A strict-correlation bound on the ground state of three electrons hopping on 7 sites in a row

A finite lattice model has three spin-polarized electrons, at most one per site. The sites are at A 0, B 1, C 2, D 3, E 4, F 5, G 6. The Coulomb pair energy 120/r is rounded to w = 120, 60, 40, 30, 24, 20 at distances r = 1, 2, 3, 4, 5, 6. An attraction −w to each of A and G (−170 on the site itself) gives the rounded site energies v = A −190, B −144, C −90, D −80, E −90, F −144, G −190. With n_i counting the particles on site i, the Hamiltonian is Ĥ = T + Σ v_i n_i + W, where W is the total repulsion and T hops with amplitude −t = −20 along the bonds AB, BC, CD, DE, EF, FG. E₀ is its lowest eigenvalue.

Bounds are rounded outwards (lower ones down, upper ones up). Gaps come from the printed numbers.

The pair energies are
    B   C   D   E   F   G
A 120  60  40  30  24  20
B     120  60  40  30  24
C         120  60  40  30
D             120  60  40
E                 120  60
F                     120

Upper bounds. Without hopping, a best configuration (list of occupied sites) is ABG, with repulsion 120 + 20 + 24 = 164 and site energy −524, so E₀ ≤ −360. A trial vector from diagonalizing 35 states gives E₀ ≤ −404.06, with ⟨n⟩ = A 0.94, B 0.13, C 0.25, D 0.36, E 0.25, F 0.13, G 0.94. Gaps are relative to the 44.06 that hopping gains.

Lower bounds. For any potential u, Ĥ = (T + Σ (v_i + u_i) n_i) + (W − Σ u_i n_i). The first part describes free fermions, and is at least the sum of its lowest filled levels, which are rounded down here. The second is classical, and is at least its minimum over the 35 configurations.
1. Take u = 0. The filled levels sum to −198.00 − 197.96 − 144.65 = −540.61. The classical minimum is 100, at ADG. So E₀ ≥ −440.61 (gap 83%).
2. Take u = −v, which leaves bare hopping. The filled levels sum to −36.96 − 28.29 − 15.31 = −80.56. The classical minimum is 164 − 524 = −360, at ABG (tied with ACG, ADG, AEG and AFG). So E₀ ≥ −440.56 (gap 83%).
3. Take the mean field of the trial occupations, Σ_{j≠i} w_ij ⟨n_j⟩, rounded and shifted: u = (0, 127, 90, 77, 90, 127, 0). The filled levels sum to −192.31 − 192.31 − 38.77 = −423.39. The classical minimum is 150 − 331 = −181, at BDF. So E₀ ≥ −604.39 (gap 455%).
4. Maximize over u, which is Kohn–Sham theory with the strictly correlated functional, and round: u = (46, 60, 10, 0, 10, 60, 46). The filled levels sum to −150.68 − 150.57 − 113.39 = −414.64. The classical minimum is 174 − 166 = 8, at ABF (tied with ACF, ACG, ADG, AEG, BEG and BFG). So E₀ ≥ −406.64 (gap 5.9%).

Before u is rounded, mixtures of the free ground states and of the classical minima share one density, A 0.92, B 0.15, C 0.26, D 0.35, E 0.26, F 0.15, G 0.92 (uncertified; rounding makes them total 3.01). The determinant of the filled levels is itself a trial state, with energy at most −402.8. The gap of 2.58 has two sources: the trial vector lies 0.72 above step 4's sum of levels and 1.86 above its classical minimum. Eight of the vector's likeliest configurations are
configuration | repulsion W | Σu | W − Σu above its minimum | probability
ADG | 40 + 20 + 40 = 100 | 92 | 0 | 0.315
ACG | 60 + 20 + 30 = 110 | 102 | 0 | 0.222
AEG | 30 + 20 + 60 = 110 | 102 | 0 | 0.222
ABG | 120 + 20 + 24 = 164 | 152 | 4 | 0.063
AFG | 24 + 20 + 120 = 164 | 152 | 4 | 0.063
ADF | 40 + 24 + 60 = 124 | 106 | 10 | 0.022
BDG | 60 + 24 + 40 = 124 | 106 | 10 | 0.022
ACF | 60 + 24 + 40 = 124 | 116 | 0 | 0.020

Changing the hopping, with u optimized anew and each gap relative to that hopping's gain:
t | E₀ ≥, with u = 0 | E₀ ≥, best u | E₀ ≤ | gap
2 | −424.2 | −363.5945 | −363.5652 | 0.82%
8 | −426.6 | −375.910 | −375.449 | 3.0%
20 | −440.7 | −406.64 | −404.06 | 5.9%
80 | −635.0 | −616.39 | −600.49 | 6.6%
200 | −1107.2 | −1079.83 | −1061.31 | 2.6%